Delsarte–Yudin bounds for 30 axes on ℝP¹⁴ with the Coulomb repulsion 1/r

N = 30 undirected axes in ℝ¹⁵ act as classical particles. Two at an angle θ have the distance r = sin θ. The energy E sums 1/r over all 435 pairs, and E₀ is its minimum.

Bounds are rounded outwards (lower ones down, upper ones up). Gaps come from the printed bounds.

With t = cos²θ, a pair has f(t) = 1/(1 − t)^(1/2). The zonal polynomials of ℝP¹⁴ are P₁ = (15t − 1)/14, P₂ = (323t² − 102t + 3)/224, P₃ = (3059t³ − 1995t² + 285t − 5)/1344, P₄ = (3105t⁴ − 3220t³ + 966t² − 84t + 1)/768, … By the addition theorem, each structure factor S_k = 1 + (1/15) Σ_pairs P_k(t) is a sum of squares. For h = Σ c_k P_k,
E = 450 c₀ − 15 h(1) + Σ_pairs (f − h) + 15 Σ_(k≥1) c_k S_k,
so E₀ ≥ 450 c₀ − 15 h(1) if h ≤ f and c₁, c₂, … ≥ 0.

Where should h touch f? The uniform moments are ⟨t^j⟩ = 1/15, 1/85, … If S₁ to S_m vanished, a particle's 29 partners would have Σ t^j = 30⟨t^j⟩ − 1 = 1, −11/17, … up to j = m. Rule m, the Gauss or Radau quadrature for these sums, puts w partners at each root t of a polynomial. As f's derivatives are nonnegative, its Hermite interpolant there is an h ≤ f. Each has c_k ≥ 0, and proves E₀ ≥ 15 Σ w f. The last column is the rule's own 1 + Σ w P_(m+1)(t), which no real configuration can make negative. All entries are calculated from the unrounded t and w.
m | polynomial | t (w) | f(t) | lower bound | S_(m+1)
1 | 29t − 1 | 1/29 (29) | 1.018 | 442.6997 | 0.98
At m = 2, the rule has a root outside (0, 1). Rule 1 has S₃ = 1.1, S₄ = 0.97, S₅ = 1.0, S₆ = 0.99, S₇ = 1.0, and nothing negative up to k = 12, so by duality those degrees add nothing.

The tangent at t = 0.034 is, to 6 decimals,
h = 1.017446 + 0.526628(t − 0.034)
= 0.999541 + 0.526628t
= 1.034649 + 0.49152 P₁.
Here f − h = (t − 0.034)² f⁽²⁾(ξ)/2 ≥ 0, h(1) = 1.526169 and E₀ ≥ 442.699.

The best of 1000 numerical descents has, numerically, 30 inequivalent sites, with t from 0.001 to 0.063. Its verified energy gives 442.6997 ≤ E₀ ≤ 442.7225. Random positions average 452.040, so the correlation energy (the amount that the upper bound saves) is 9.318. Relative to the correlation energy, the gap is 0.24% at degree 1.

Of the remaining gap of 0.0228, Σ (f − h) supplies 95.6% (all shares are uncertified, and from unrounded values). Here the trial's pairs are assigned to the relaxed optimum's nearest shell in t:
r | partners, relaxed | partners, trial | share of gap
0.983 | 29.0 | 29 | 95.6%
The S_k supply 4.4%. Forbidding P_k at degree 1 adds the last column to the relative gap. A 0 means zero within the solvers' tolerance.
k | c_k | relaxed S_k | trial S_k | share of gap | loss
1 | 0.492 | 0 | 0.00013 | 4.4% | 83%

No slack term can exceed the gap, so a ground state has every r ≥ 0.86 (by interval bounds on the last f − h; the trial's least is 0.968) and S₁ ≤ 0.0228/(15c₁) ≤ 0.0031.